16 strictly correlated electrons in a three-dimensional harmonic dot

In continuous three-dimensional space, 16 electrons have the angle-averaged density ρ of oscillator orbitals of unit length. By radial nodes and angular momentum, the occupations are 1 in (0, 0), 3 in (0, 1), 1 in (1, 0), 5 in (0, 2), 3 in (1, 1) and 3 in (0, 3). Pairs at distance d repel with w = 1/d. V is the least mean repulsion of any plan, a joint distribution of the 16 positions with density ρ.

Bounds on V are rounded outwards (lower ones down, upper ones up), and percentages come from the printed numbers unless stated otherwise.

A first bound uses only ∫r²ρ = 1·1.5 + 3·2.5 + 1·3.5 + 5·3.5 + 3·4.5 + 3·4.5 = 57. As Σ_{i<j} d² = 16Σ|r_i|² − |Σr_i|², the mean d² of the 120 pairs is at most (2/15)·57 = 7.6, and since w is falling and convex in d², V is at least 120 times w at that d²: V ≥ 43.5.

Upper bounds. The mean number N(r) within r is 1, 2, … at r = 0.780, 0.997, 1.17, 1.31, 1.44, 1.57, 1.68, 1.79, 1.89, 2.00, 2.11, 2.23, 2.36, 2.52, 2.75. Cut ρ into 1600 thin shells of equal weight, deal them into 100 equally likely configurations, optimize each one's angles and rotate it at random. Placing electrons at N(r) = t, 1 + t, 2 + t, … for 0 < t < 1 gives V ≤ 51.407, the zigzag t, 2 − t, 2 + t, 4 − t, 4 + t, … gives 51.361, and annealing the deal gives 51.345 (9 s).

Lower bounds. Suppose w ≥ g = u(r) + u(r′) + Σ_{l≤L} K_l(r, r′) P_l(cos θ) at all radii and mutual angles θ, where each kernel K_l is positive semidefinite. Summed over all pairs and self-pairs, its term is a sum of squared multipole moments, which average at least those of ρ (zero for l > 0). So V ≥ 15∫ρu + ½∬ρρK₀ − ½Σ∫ρK_l(r, r). A semidefinite program finds g in 20 radial splines, and interval arithmetic checks it everywhere, lowering it slightly where needed. Gaps to the best plan are relative to its repulsion:
L | unknowns | V ≥ | gap | time | g at r = r′ = 1.8
0 | 210 | 36.209 | 29% | 6 s | 0.278
1 | 420 | 47.648 | 7.2% | 8 s | 0.392 + 0.172 cos θ
2 | 630 | 50.072 | 2.5% | 9 s | 0.428 + 0.230 cos θ + 0.079 P₂
3 | 840 | 51.107 | 0.46% | 10 s | 0.454 + 0.278 cos θ + 0.136 P₂ + 0.051 P₃
4 | 1050 | 51.291 | 0.11% | 12 s | 0.464 + 0.298 cos θ + 0.164 P₂ + 0.073 P₃ + 0.020 P₄
6 | 1470 | 51.303 | 0.082% | 18 s | 0.468 + 0.307 cos θ + 0.176 P₂ + 0.083 P₃ + 0.029 P₄ + 0.005 P₅
8 | 1890 | no gain | 0.082% | 29 s | 0.469 + 0.307 cos θ + 0.176 P₂ + 0.084 P₃ + 0.029 P₄ + 0.005 P₅
Terms of g under 0.0005 in size are left out.

So 51.303 ≤ V ≤ 51.345. What follows is uncertified. In the best plan, multipole fluctuations account for 7% of the unrounded gap (l = 1), 9% (l = 2), 4% (l = 3), 4% (l = 4), 7% (l = 5) and 3% (l = 6). The rest is any other l, w − g on the plan's pairs, and discretization.

The bound's derivative approximates the Kantorovich potential v = δV/δρ; a trap −v would balance the repulsion. The last three columns are averages over the best plan, for an electron at r and for the count within r:
r | N(r) | ρ | v − v(3.2) | r² × outward force | distance to nearest neighbour | count's variance
0.46 | 0.20 | 0.51 | 4.62 | 0.19 | 1.4 | 0.2
0.66 | 0.61 | 0.51 | 4.40 | 0.55 | 1.3 | 0.2
1 | 2.01 | 0.43 | 3.89 | 1.72 | 1.4 | 0.7
1.3 | 3.92 | 0.34 | 3.34 | 3.33 | 1.5 | 0.3
1.5 | 5.46 | 0.29 | 2.93 | 4.71 | 1.5 | 0.5
1.7 | 7.19 | 0.25 | 2.52 | 6.00 | 1.5 | 2.2
1.9 | 9.06 | 0.21 | 2.11 | 7.22 | 1.5 | 0.7
2.1 | 10.91 | 0.16 | 1.72 | 8.42 | 1.6 | 0.2
2.2 | 11.78 | 0.14 | 1.53 | 8.93 | 1.6 | 0.8
2.5 | 13.89 | 0.072 | 1.00 | 10.39 | 1.8 | 0.3
2.9 | 15.40 | 0.021 | 0.390 | 11.75 | 2.0 | 0.3
3.2 | 15.82 | 0.0061 | 0 | 12.43 | 2.3 | 0.1

How closely the rounded series for g follow w at r = r′ = 1.8 (rounded and not yet lowered, they can slightly exceed it):
θ | w | L = 1 | L = 2 | L = 4 | L = 8
15° | 2.128 | 0.558 | 0.721 | 0.972 | 1.014
30° | 1.073 | 0.541 | 0.677 | 0.849 | 0.872
45° | 0.726 | 0.514 | 0.610 | 0.695 | 0.702
60° | 0.556 | 0.478 | 0.533 | 0.555 | 0.556
75° | 0.456 | 0.437 | 0.456 | 0.453 | 0.455
90° | 0.393 | 0.392 | 0.389 | 0.390 | 0.392
105° | 0.350 | 0.347 | 0.337 | 0.349 | 0.351
120° | 0.321 | 0.306 | 0.303 | 0.321 | 0.321
150° | 0.288 | 0.243 | 0.278 | 0.285 | 0.288
180° | 0.278 | 0.220 | 0.277 | 0.277 | 0.278

Each program's dual is a relaxed pair distribution. In any plan 16 + 2⟨Σ_{i<j} P_l(cos θ)⟩ is a mean square, but these distributions need to keep it nonnegative only for l ≤ L:
l | L = 1 | L = 2 | L = 4 | L = 8 | plan
1 | 0.3 | 0.02 | 0.04 | 0.04 | 0.03
2 | −100 | 1.4 | 0.3 | 0.3 | 0.2
3 | 38 | −94 | 3 | 4 | 5
4 | 97 | 102 | 1.9 | 2.1 | 1.6
5 | −10 | 7 | −16 | 0.6 | 1.1
6 | −45 | 72 | 81 | 61 | 61